Covering a molecule with small reduced density matrices: 8 electrons in 6 orbitals of nitrous acid with its O1–N bond stretched to 3.20 Å

Nitrous acid (HNO₂, SMILES ON=O, with its heavy atoms numbered from the left), with its O1–N bond stretched from 1.33 to 3.20 Å. Bond lengths in Å: N–O3 1.19; O1–H 0.99. We keep 8 electrons in 6 localized RHF/def2-SVP orbitals, and freeze the other 16. Filled in the mean field: 1 = σ(O1–H), 2 = sp(O1), 3 = p(O1), 4 = σ(O1–N). Empty: 5 = σ*(O1–N–O3), 6 = σ*(O1–H).

H = Σ h_pq E_pq + ½ Σ (pq|rs)(E_pq E_rs − δ_qr E_ps), where E_pq = a_p†a_q + b_p†b_q, and a and b annihilate up and down electrons. Our bounds are for this finite model, defined by these rounded integrals, with h_pq = h_qp, (pq|rs) = (qp|rs) = (rs|pq) and all others zero. Repulsion integrals under 5 were replaced by their mean field. All energies are in millihartree.
h11 = −4885, h22 = −5064, h33 = −4693, h44 = −3523, h55 = −2596, h66 = −3489, h12 = −394, h14 = −13, h16 = −910, h24 = −26, h25 = −16, h26 = 11, h45 = −1369, h46 = −11, h56 = −2
(11|11) = 838, (11|22) = 556, (11|33) = 643, (11|44) = 448, (11|55) = 312, (11|66) = 701, (22|22) = 859, (22|33) = 725, (22|44) = 502, (22|55) = 352, (22|66) = 514, (33|33) = 770, (33|44) = 481, (33|55) = 337, (33|66) = 557, (44|44) = 455, (44|55) = 400, (44|66) = 394, (55|55) = 450, (55|66) = 281, (66|66) = 660
(12|12) = 22, (13|13) = 58, (14|14) = 34, (15|15) = 18, (16|16) = 179, (23|23) = 120, (24|24) = 71, (25|25) = 41, (26|26) = 43, (34|34) = 23, (35|35) = 13, (36|36) = 27, (45|45) = 217, (46|46) = 15, (56|56) = 9
(11|12) = 42, (11|16) = 96, (11|26) = 61, (11|45) = 214, (11|46) = 5, (22|12) = −7, (22|16) = 168, (22|24) = −7, (22|26) = −68, (22|45) = 246, (22|56) = −7, (33|12) = 39, (33|16) = 172, (33|45) = 234, (44|12) = 22, (44|14) = 6, (44|16) = 103, (44|24) = 8, (44|25) = 8, (44|45) = 77, (55|12) = 13, (55|14) = 5, (55|16) = 65, (55|24) = 8, (55|25) = 8, (55|45) = −55, (66|12) = 17, (66|16) = 32, (66|26) = 48, (66|45) = 179, (66|46) = 5
(12|16) = 29, (12|26) = 21, (12|45) = 17, (13|23) = 48, (13|36) = 31, (14|15) = 25, (14|24) = 28, (14|25) = 21, (14|46) = 17, (14|56) = 14, (15|24) = 21, (15|25) = 16, (15|46) = 13, (15|56) = 11, (16|26) = −16, (16|45) = 72, (23|36) = 23, (24|25) = 54, (24|46) = 12, (24|56) = 10, (25|46) = 9, (25|56) = 8, (34|35) = 17, (46|56) = 11

We want to raise a lower bound on the energy E of the lowest singlet by treating small clusters of orbitals exactly. Which clusters should they be, and how much does it matter that they agree where they overlap? The variational 2-RDM (two-electron reduced density matrix) lower bound, or bootstrap, is a semidefinite program. Its unknowns are the one- and two-body moments (expectation values), and it minimizes ⟨H⟩ under conditions that the true state meets. The moments that it finds, the minimizer, need not be those of any state. They can be taken real, and averaged over spin rotations and the changes of orbitals' signs that leave H unchanged. We start with the sum rules ⟨N⟩ = 8, ⟨E_pq N⟩ = 8⟨E_pq⟩ and ⟨S²⟩ = 0, and with ⟨O†O⟩ ≥ 0 for every O that removes two electrons (the P condition), adds two (Q) or moves one (G). At each step we try several further conditions, and keep the cheapest that gains at least nine tenths as much as the best.

For orbital 1, say, α1 = a1†a1, β1 = b1†b1, α1′ = 1 − α1, n1 = E11, q1 = n1 − 1, S1 is its spin, and s1 and d1 project on single and double occupation. A configuration lists the number of electrons in each orbital. The upper bound comes from a trial state, here the lowest singlet eigenvector, at −20835.140. Its main configurations, with their weights rounded down, are 221210 69.4%, 221120 28.9%, 021212 0.59%, 121211 0.28%, 021122 0.26%, 121121 0.08%. Numbers are computed in floating point unless they are called proved. Proved bounds are rounded outwards. Unproved energies and gains can be off by 1 in their last digit, as we round them so that they add up. Working uses the printed numbers, an expectation value given without working uses the unrounded moments, and a 0 may be a small number rounded.

Step 1. P, Q and G give −20837.226, which leaves a gap of 2.086. We show a few of the moments, rounded, in units of 10⁻⁴. We mostly pick ones that differ a lot from the trial state's, or that a test below depends on.
moment | meaning | trial state | minimizer
d6 | σ*(O1–H) doubly occupied | 103 | 119
q3 | excess electrons in p(O1) | 0 | 99
s3 | p(O1) singly occupied | 10000 | 9901
S3·S6 | spin correlation of p(O1) and σ*(O1–H) | 2 | 19
E54² | a pair from σ(O1–N) to σ*(O1–N–O3) | −2 | −53
E31E63 | electrons from σ(O1–H) to p(O1) and from p(O1) to σ*(O1–H) | −818 | −1089
E61E54 | electrons from σ(O1–H) to σ*(O1–H) and from σ(O1–N) to σ*(O1–N–O3) | 172 | −98
Against the trial state, the minimizer changes the terms of H that move no electrons by +0.63. Among the others, it saves most on moving two electrons from σ(O1–H) and σ(O1–N) to σ*(O1–N–O3) and σ*(O1–H) (−3.89).

Erdahl's T1 condition is ⟨O†O + OO†⟩ ≥ 0 for any sum O of products of three annihilators. The three-body terms cancel. T2 is like T1, but for products of a creator followed by two annihilators. The negative eigenvalues of the whole T1 matrix, over spin orbitals, add up to −254 in those units, with most weight on products of the orbitals 136 (25%), 156 (17%), 146 (12%) and 166 (8%). Those of T2 add up to −1684, led by 6†16 (8%), 6†36 (7%), 6†56 (6%) and 1†16 (5%).

To find the numbered tests, we scan thousands of simple inequalities at the minimizer, and pick a few that it breaks, favouring short ones with a large estimated gain.

(1) This tests the amplitude for moving an electron from σ(O1–H) to σ*(O1–H) with the T2 operators u = b6†a1a6, v = b3†a3a6 and w = b6†a1a5, writing (u,v) for ⟨u†v + vu†⟩.
(u,u) = ⟨α1α6β6′ + α1′α6′β6⟩ = ⟨α6 − α1′α6 + α1′β6 − α6β6⟩ = 135 − 118 + 110 − 119 = 8
(v,v) = ⟨α3β3′α6 + α3′β3α6′⟩ = ⟨β3 − α3β3 + α3α6 − β3α6⟩ = 5050 − 99 + 101 − 88 = 4964
(w,w) = ⟨α1α5β6′ + α1′α5′β6⟩ = ⟨α5 − α1′α5 + α1′β6 − α5β6⟩ = 6416 − 61 + 110 − 76 = 6389
(u,v) = ⟨−a3†b6†b3a1⟩ = 271
(u,w) = ⟨a6†a5 − a6†a5α1′ − a6†a5β6⟩ = 176 − 2 − (−3) = 177
(v,w) = 0
For O = 20u − v − w, (O,O) = 400(8) + 4964 + 6389 − 40(271) − 40(177) + 2(0) = −3367, which is impossible. The trial state gives 4393.

(2) The spin of p(O1) can couple to σ*(O1–H) only while that holds one electron, and S3·S6 is −¾ in a singlet and ¼ in a triplet. So S3·S6 ≤ ¼ s6.
⟨¼ s6 − S3·S6⟩ = ¼(33) − 19 = −10.75, which is impossible. The trial state gives 10.3.

We can ask that a few orbitals have a positive reduced density matrix, with only the electron numbers and spins that the other orbitals can complete. Its higher moments are new unknowns, shared with any other condition on those orbitals.
A condition's cost is its number of Lagrange multipliers: one for an equation or inequality, and r(r + 1)/2 for each spin block with r rows, which makes 2034 for P, Q and G. Its least eigenvalue is that of its matrix at the current minimizer, in the moments' units, with a row for each distinct product of operators. Its gain is the rise in the bound when we add it and solve again. A density matrix has a row for each allowed state. Higher moments are chosen to make the least eigenvalue as large as possible, even where kept conditions share them.
We rank the small sets of orbitals by an estimate of their gain, and try the leading ones and a few others. Once we have kept two sets of four orbitals, we rank only sets of three, and try a set of four only if a test points to it or it was a runner-up in the last step.
condition | cost | least eigenvalue | gain
density matrix of {3,6} | 15 | −5.2 | 0.042
density matrix of {1,3,6} | 91 | −4.5 | 1.048
density matrix of {1,5,6} | 91 | −3.3 | 0.593
density matrix of {4,5,6} | 91 | −0.87 | 0.238
density matrix of {1,2,3,6} | 507 | −3.1 | 1.528
density matrix of {1,3,5,6} | 507 | −2.7 | 1.457
We keep the density matrix of {1,2,3,6}, and the gap falls to 0.558.

T2′ extends T2 by letting each of its two squares add its own single annihilators, on any of the same orbitals, to O. Braces limit O to some orbitals. Doublet or quartet limits O to that spin. An independent density matrix keeps its higher moments to itself, which matters only if it has two or more orbitals in common with another.
How much of that density matrix was needed? Each of these follows from it, and is tried in its place.
condition | cost | least eigenvalue | gain | part of its gain
T1 on {1,2,3,6} | 220 | −29 | 0.348 | 23%
quartet T2 on {1,2,3,6} | 300 | −12 | 0.331 | 22%
density matrices of {1,2,3}, {1,2,6}, {1,3,6} and {2,3,6} | 364 | −4.5 | 1.355 | 89%
independent density matrices of {1,2,3}, {1,2,6}, {1,3,6} and {2,3,6} | 364 | – | 1.148 | 75%
T2′ on {1,2,3,6} | 2928 | −42 | 1.321 | 86%
T1 on {1,2,3,6} plus T2′ on {1,2,3,6} | 3148 | – | 1.321 | 86%

Step 2. The unit is now 10⁻⁵.
moment | meaning | trial state | minimizer
q3 | excess electrons in p(O1) | 0 | 366
q5 | excess electrons in σ*(O1–N–O3) | 29336 | 28918
s3 | p(O1) singly occupied | 100000 | 99633
E54² | a pair from σ(O1–N) to σ*(O1–N–O3) | −22 | −245
E61E54 | electrons from σ(O1–H) to σ*(O1–H) and from σ(O1–N) to σ*(O1–N–O3) | 1723 | 1091

(3) This tests the amplitude for moving an electron from σ(O1–N) to σ*(O1–N–O3) with the T2 operators u = b3†a1a5 and v = b3†a1a4.
(u,u) = ⟨α1β3′α5 + α1′β3α5′⟩ = ⟨α5 + α1′β3 − α1′α5 − β3α5⟩ = 64459 + 489 − 742 − 49848 = 14358
(v,v) = ⟨α1β3′α4 + α1′β3α4′⟩ = ⟨1 − α1′ − β3 − α4′ + α1′β3 + α1′α4′ + β3α4′⟩ = 100000 − 1120 − 50183 − 14687 + 489 + 210 + 114 = 34823
(u,v) = ⟨a5†a4 − a5†a4α1′ − a5†a4β3⟩ = 22621 − 236 − (−10) = 22395
For O = 14u − 9v, (O,O) = 196(14358) + 81(34823) − 252(22395) = −8709, which is impossible. The trial state gives 3644.

condition | cost | least eigenvalue | gain if independent | gain
density matrix of {1,4,6} | 91 | −8.8 | 0.049 | 0.049
density matrix of {1,5,6} | 91 | −6.6 | 0.121 | 0.155
density matrix of {2,3,5} | 91 | 0 | 0.000 | 0.000
density matrix of {4,5,6} | 91 | −5.6 | – | 0.070
density matrix of {1,3,4,5} | 507 | −2.3 | 0.133 | 0.135
density matrix of {1,3,5,6} | 507 | −6.0 | 0.213 | 0.264
density matrix of {1,4,5,6} | 507 | −8.1 | 0.357 | 0.363
density matrix of {3,4,5,6} | 507 | −5.6 | 0.366 | 0.368
We keep the density matrix of {3,4,5,6}, and the gap falls to 0.190.

Step 3.
moment | meaning | trial state | minimizer
q3 | excess electrons in p(O1) | 0 | 78
s3 | p(O1) singly occupied | 100000 | 99916
S3·S6 | spin correlation of p(O1) and σ*(O1–H) | 23 | 46
E62² | a pair from sp(O1) to σ*(O1–H) | −3831 | −4079
E61E54 | electrons from σ(O1–H) to σ*(O1–H) and from σ(O1–N) to σ*(O1–N–O3) | 1723 | 1160

The negative eigenvalues of T1 add up to −165, led by 136 (22%), 155 (10%), 156 (9%) and 455 (9%). Those of T2 add up to −1388, led by 6†36 (9%), 3†35 (7%), 6†46 (5%) and 6†56 (5%).

condition | cost | least eigenvalue | gain if independent | gain
density matrix of {1,2,4} | 91 | 0.01 | 0.000 | 0.000
density matrix of {1,2,5} | 91 | −0.04 | 0.000 | 0.000
density matrix of {1,4,5} | 91 | −0.60 | 0.004 | 0.013
density matrix of {1,4,6} | 91 | −1.4 | 0.002 | 0.006
density matrix of {1,5,6} | 91 | −0.44 | 0.001 | 0.008
density matrix of {1,4,5,6} | 507 | −1.9 | 0.062 | 0.086
The last addition has cut the gain of the density matrix of {1,5,6} from 0.155 to 0.008. We keep the density matrix of {1,4,5,6}, and the gap falls to 0.104.

In one more step we solve with 4 conditions, but the one that we would keep narrows the gap by under 1%. We stop without it.

These three additions cost 1521. Leaving out each addition in turn would lose 0.441, 0.091 and 0.086. For comparison, P, Q and G would leave 0.478 with the density matrices of all triples at a cost of 1820, or 0.560 with all of T1 at a cost of 2695, or 0.003 with all of T2′ at a cost of 30201.

For the conditions that we kept, the Lagrange multipliers write H as a constant plus terms with nonnegative expectation values (a sum-of-squares certificate, too long to print). Rounding them and the trial state, checking in exact arithmetic and rounding the result outwards proves −20835.244 ≤ E ≤ −20835.139.
Evaluating the certificate in the trial state shows where the remaining gap is, rounded so as to add up: 0.002 in P, 0.033 in Q, 0.030 in G, 0.017 in the density matrix of {1,2,3,6}, 0.007 in the density matrix of {3,4,5,6} and 0.015 in the density matrix of {1,4,5,6}.